Second-order bounds on the dipole moment μ_z of H₂BBr

H₂BBr is planar (yz), with B–Br in that order along the twofold axis z. It has B–H = 1.20 Å, B–Br = 1.90 Å and ∠HBBr = 118°. Ĥ is the Coulomb Hamiltonian of 10 electrons (32 more are frozen) in 8 orbitals: 10a₁² 4b₂² 11a₁² 4b₁² 5b₂² of Hartree–Fock (RHF) in cc-pVDZ, and the span of their 3 most occupied MP2 natural virtuals. Its rounded integrals define a finite-basis problem, not the continuum one. Energies are in Eh, with totals counted from E(RHF) = −2598.251 Eh. The Fock levels are 10a₁ −0.697 (43% on B), 4b₂ −0.549 (45% on B), 11a₁ −0.504 (59% on Br), 4b₁ −0.439 (92% on Br), 5b₂ −0.407 (85% on Br), 5b₁ 0.305, 12a₁ 0.368 and 6b₂ 0.519. Percentages are uncertified weights of orbitals on sets of like atoms and, below, of vectors in excitations i → a of the RHF determinant (only the largest are listed).

ψ is the lowest of 326 ¹A₁ states (in C₂v), and A is the dipole moment μ_z, Σqz over all charges q, about the centre of nuclear charge (in D). Operators are projected on these states. Enclose ⟨A⟩ in ψ with a width quadratic in the error of the trial states φ: Ritz vectors in the Hartree–Fock determinant's Krylov spaces. A sharp floor under the second level may be used. Bounds are rounded outwards. Widths are taken from the printed bounds; other table entries, intermediate steps and diagnostics use unrounded values.

As exceptions, shares of the width and ratios quoted in the text come from the printed numbers. The bound s on the sine of φ's angle to ψ is rounded up.

The one-electron matrix of A has the rounded eigenvalues −3.65, −2.81, −2.69, 2.73, 3.03, 3.76, 9.58, 9.95, and the frozen electrons add −32.02. Filling the unrounded ones from either end with 5 pairs gives A₋ = −38.8 ≤ A ≤ A₊ = 26.1. The second ¹A₁ level (83% 4b₁ → 5b₁), rounded down, is β = 0.425. A verified Cholesky factorization of Ĥ − β plus a rank-one term proves that only ψ lies below it (this step needs the whole matrix, and is not timed below). Let E and a be the means in φ, r = (Ĥ − E)φ, σ = ‖r‖ and f = (A − a)φ. By Temple and Eckart, the sine of φ's angle to ψ is at most s = σ/√(σ² + (β − E)²).

For x ⊥ φ, subtracting [Ĥ, |x⟩⟨φ| − |φ⟩⟨x|] from A leaves ⟨A⟩ unchanged since ψ is an eigenstate (the hypervirial theorem). In φ, the mean becomes a′ = a − 2⟨r, x⟩ and the spread ρ = ‖f − Kx‖, where K is Ĥ − E projected off φ. Splitting ψ along and across φ then puts ⟨A⟩ between a′ ∓ 2sρ + s²(A∓ − a′ ∓ 2σ‖x‖), and solving Kx ≈ f removes the term linear in s.

Krylov 6 has E = −0.0445 and σ = 0.003175, so s = 0.003175/√(0.003175² + 0.4695²) ≈ 0.00677. It has a = −0.78771, ‖f‖ = 6.652 and ⟨r, f⟩ = −0.00383. On f, K has mean 0.73940 and root mean square 0.74468, so the best multiple is x = (0.73940/0.74468²) f = 1.33 f, with ρ = 6.652×√(1 − (0.73940/0.74468)²) ≈ 0.791. With x minimizing ρ among m vectors f, Kf, …:
m | ms | ρ | ‖x‖ | a′ | 2sρ | lower | upper
0 | – | 6.65 | 0 | −0.78771 | 0.0900 | −0.88 | −0.69
1 | 2 | 0.791 | 8.87 | −0.77749 | 0.0107 | −0.790 | −0.765
2 | 8 | 0.405 | 9.05 | −0.77673 | 0.00548 | −0.784 | −0.770
4 | 14 | 0.134 | 9.15 | −0.77573 | 0.00182 | −0.7793 | −0.7726
8 | 20 | 0.0116 | 9.18 | −0.77520 | 0.000157 | −0.7772 | −0.7738
16 | 28 | 3.04×10⁻⁵ | 9.18 | −0.77517 | 4.11×10⁻⁷ | −0.7770 | −0.7739

At m = 8 the bounds are −0.77520 − 0.000157 − 4.57×10⁻⁵×(38.02 + 0.058) and −0.77520 + 0.000157 + 4.57×10⁻⁵×(26.88 + 0.058). The two terms in ρ are then 9.2% of the width, against 95% at m = 0. The last x is 35% 11a₁ → 12a₁, 32% 4b₁ → 5b₁ and 23% 5b₂ → 6b₂, and its largest contributions to a′ − a are 0.015 (4b₁ → 5b₁), −0.0058 (11a₁ → 12a₁) and 0.0025 (5b₂ → 6b₂).

Diagonalization gives −0.77515, from which these errors are counted. Each row uses the first m within 15% of its best width, and the last column divides its width by 0.226, the distance from RHF's −1.001 to the uncertified true −0.775 (A₋ or A₊ marks a bound no better than that):
φ | dimension | σ | s | error of a | of the last a′ | width at m = 0 | m used | lower | upper | relative width
RHF | 1 | 0.260 | 0.523 | −0.23 | −0.041 | 35 | 2 | −14 | 10 | 110
Krylov 2 | 2 | 0.0691 | 0.147 | −0.13 | −0.0025 | 5.4 | 4 | −1.7 | −0.1 | 7.1
Krylov 4 | 4 | 0.0120 | 0.0256 | −0.052 | −0.00019 | 0.73 | 8 | −0.802 | −0.757 | 0.20
Krylov 6 | 6 | 0.00317 | 0.00677 | −0.013 | −1.9×10⁻⁵ | 0.19 | 8 | −0.7772 | −0.7738 | 0.015
Krylov 8 | 8 | 0.00122 | 0.00260 | 0.00063 | −2.4×10⁻⁶ | 0.071 | 16 | −0.77542 | −0.77497 | 0.0020

From Krylov 2 to Krylov 8, s falls 57-fold, the plain width 76-fold and the corrected one 3600-fold. The RHF value, −1.000834, is first excluded by Krylov 4, and Krylov 8 proves that correlation in this space raises ⟨A⟩ by 0.22541 to 0.22587 D. ⟨A⟩ is negative, as Krylov 2 is the first to prove. Of the uncertified shift, 0.226, changes of occupation (chiefly 11a₁ −0.024, 4b₁ −0.017, 5b₁ +0.021, 12a₁ +0.025 and 6b₂ +0.013) supply −0.019. The other 0.245 is off-diagonal, A_pq times the density matrix, with its largest terms from 10a₁–11a₁ (2×4.74×0.0115 ≈ 0.11), 4b₁–5b₁ (2×2.90×0.0145 ≈ 0.084) and 5b₂–6b₂ (2×2.96×0.00867 ≈ 0.051).

Changing B–Br from 1.90 Å, with new orbitals, Krylov 8 gives:
B–Br | RHF | range | s | m | ρ | a′ | lower | upper
1.70 Å | −0.1 | [−36.9, 25.1] | 0.0025 | 16 | 1.5×10⁻⁵ | 0.09436 | 0.09414 | 0.09452
2.20 Å | −2.4 | [−43.3, 27.7] | 0.0022 | 16 | 6.7×10⁻⁵ | −2.10396 | −2.10415 | −2.10382
2.60 Å | −4.29 | [−51.7, 29.5] | 0.013 | 16 | 0.00015 | −3.687 | −3.695 | −3.682
3.00 Å | −6.16 | [−61.3, 30.5] | 0.050 | 16 | 0.00096 | −4.77 | −4.91 | −4.67

So ⟨A⟩ falls at each step from 1.70 Å to 3.00 Å, and it has opposite signs at 1.70 Å and 1.90 Å.